Concavity in a coupling for the quantum Fredrickson–Andersen model on the complete graph of five sites

The bonds ⟨ij⟩ are 1–2, 1–3, 1–4, 1–5, 2–3, 2–4, 2–5, 3–4, 3–5, 4–5. Each site is 0 or 1 (excited, at energy δ), and at least one is excited. A site flips with amplitude −g times its number of excited neighbours. Bound the lowest eigenvalue E(δ) over the whole range given, and at its midpoint the ground-state mean O of dH/dδ, which is the number of excited sites.
  (a) g = 1; 4 ≤ δ ≤ 8
  (b) g = 1; −1 ≤ δ ≤ 5
  (c) g = 1; 10 ≤ δ ≤ 14
  (d) g = 1; −6 ≤ δ ≤ −2

Bounds are rounded outwards (lower ones down, upper ones up). Percentages come from the rounded numbers as printed.

(a) No off-diagonal element is positive, so by Perron–Frobenius some ground state is nonnegative and has every symmetry. Up to the site permutations (1 2 3 4 5) and (1 2), the amplitudes (with their weights) are ψ₁ on 10000 (5), ψ₂ on 11000 (10), ψ₃ on 11100 (10), ψ₄ on 11110 (5), ψ₅ on 11111 (1). The weight w counts the configurations that share an amplitude. H is symmetric for the squared norm Σ wψ², and ⟨H⟩ = Σ wψ(Hψ)/Σ wψ². On the amplitudes, H acts as
  (Hψ)₁ = δψ₁ − 4ψ₂
  (Hψ)₂ = −2ψ₁ + 2δψ₂ − 6ψ₃
  (Hψ)₃ = −6ψ₂ + 3δψ₃ − 6ψ₄
  (Hψ)₄ = −12ψ₃ + 4δψ₄ − 4ψ₅
  (Hψ)₅ = −20ψ₄ + 5δψ₅

For any positive ψ, the lowest level is a weighted average of the entry-by-entry ratios Hψ/ψ, as the overlap of ψ with that nonnegative ground state shows. So the least ratio is a lower bound (Barta). Barta's bound at the two ends:
  at δ = 4, ψ = (1, 1, 1, 1, 1) gives Hψ = (0, 0, 0, 0, 0) and E ≥ 0
  at δ = 8, ψ = (52, 16, 7, 4, 3) gives Hψ = (352, 110, 48, 32, 40) and E ≥ 88/13 ≥ 6.76
A minimum of linear functions is concave, so in between E lies above the chord through these bounds: E ≥ −6.76 + 1.69δ.

The trial state (13, 6, 4, 3, 2) gives
  E ≤ [−1560 − 3000 − 2160 − 840 − 120 + (845 + 720 + 480 + 180 + 20)δ]/(845 + 360 + 160 + 45 + 4) = (−7680 + 2245δ)/1414,
so 3.380 ≤ E(6) ≤ 4.1. The midpoint's ground state is a trial state at both ends, so E(midpoint ± s) ≤ E(midpoint) ± sO. Thus (6.76 − 4.1)/2 ≤ O ≤ (4.1)/2, or 1.330 ≤ O ≤ 2.050. Numerically (uncertified) E(6) ≈ 4.085 and O ≈ 1.576, so the range is 46% of |O|.

(b) Now
  (Hψ)₁ = δψ₁ − 4ψ₂
  (Hψ)₂ = −2ψ₁ + 2δψ₂ − 6ψ₃
  (Hψ)₃ = −6ψ₂ + 3δψ₃ − 6ψ₄
  (Hψ)₄ = −12ψ₃ + 4δψ₄ − 4ψ₅
  (Hψ)₅ = −20ψ₄ + 5δψ₅

Barta's bound at the two ends:
  at δ = −1, ψ = (2, 8, 19, 36, 60) gives Hψ = (−34, −134, −321, −612, −1020) and E ≥ −17
  at δ = 5, ψ = (50, 34, 27, 23, 21) gives Hψ = (114, 78, 63, 52, 65) and E ≥ 52/23 ≥ 2.26
The chord gives E ≥ −13.79 + 3.21δ.

The trial state (1, 2, 3, 4, 5) gives
  E ≤ [−40 − 400 − 1080 − 1120 − 400 + (5 + 80 + 270 + 320 + 125)δ]/(5 + 40 + 90 + 80 + 25) = (−3040 + 800δ)/240,
so −7.370 ≤ E(2) ≤ −6. The ends then give (2.26 + 6)/3 ≤ O ≤ (−6 + 17)/3, or 2.753 ≤ O ≤ 3.667. Numerically E(2) ≈ −6.000 and O ≈ 3.333, so the range is 27% of |O|.

(c) Now
  (Hψ)₁ = δψ₁ − 4ψ₂
  (Hψ)₂ = −2ψ₁ + 2δψ₂ − 6ψ₃
  (Hψ)₃ = −6ψ₂ + 3δψ₃ − 6ψ₄
  (Hψ)₄ = −12ψ₃ + 4δψ₄ − 4ψ₅
  (Hψ)₅ = −20ψ₄ + 5δψ₅

Barta's bound at the two ends:
  at δ = 10, ψ = (48, 11, 4, 2, 1) gives Hψ = (436, 100, 42, 28, 10) and E ≥ 109/12 ≥ 9.08
  at δ = 14, ψ = (52, 8, 2, 1, 1) gives Hψ = (696, 108, 30, 28, 50) and E ≥ 174/13 ≥ 13.38
The chord gives E ≥ −1.67 + 1.075δ.

The trial state (15, 3, 1, 0, 0) gives
  E ≤ [−900 − 1080 − 180 + (1125 + 180 + 30)δ]/(1125 + 90 + 10) = (−2160 + 1335δ)/1225,
so 11.230 ≤ E(12) ≤ 11.32. The ends then give (13.38 − 11.32)/2 ≤ O ≤ (11.32 − 9.08)/2, or 1.030 ≤ O ≤ 1.120. Numerically E(12) ≈ 11.281 and O ≈ 1.070, so the range is 8.4% of |O|.

(d) Now
  (Hψ)₁ = δψ₁ − 4ψ₂
  (Hψ)₂ = −2ψ₁ + 2δψ₂ − 6ψ₃
  (Hψ)₃ = −6ψ₂ + 3δψ₃ − 6ψ₄
  (Hψ)₄ = −12ψ₃ + 4δψ₄ − 4ψ₅
  (Hψ)₅ = −20ψ₄ + 5δψ₅

Barta's bound at the two ends:
  at δ = −6, ψ = (1, 1, 4, 12, 30) gives Hψ = (−10, −38, −150, −456, −1140) and E ≥ −38
  at δ = −2, ψ = (1, 3, 8, 17, 31) gives Hψ = (−14, −62, −168, −356, −650) and E ≥ −21
The chord gives E ≥ −12.5 + 4.25δ.

The trial state (0, 1, 3, 7, 15) gives
  E ≤ [−180 − 1440 − 3360 − 2100 + (20 + 270 + 980 + 1125)δ]/(10 + 90 + 245 + 225) = (−7080 + 2395δ)/570,
so −29.500 ≤ E(−4) ≤ −29.22. The ends then give (−21 + 29.22)/2 ≤ O ≤ (−29.22 + 38)/2, or 4.110 ≤ O ≤ 4.390. Numerically E(−4) ≈ −29.265 and O ≈ 4.259, so the range is 6.6% of |O|.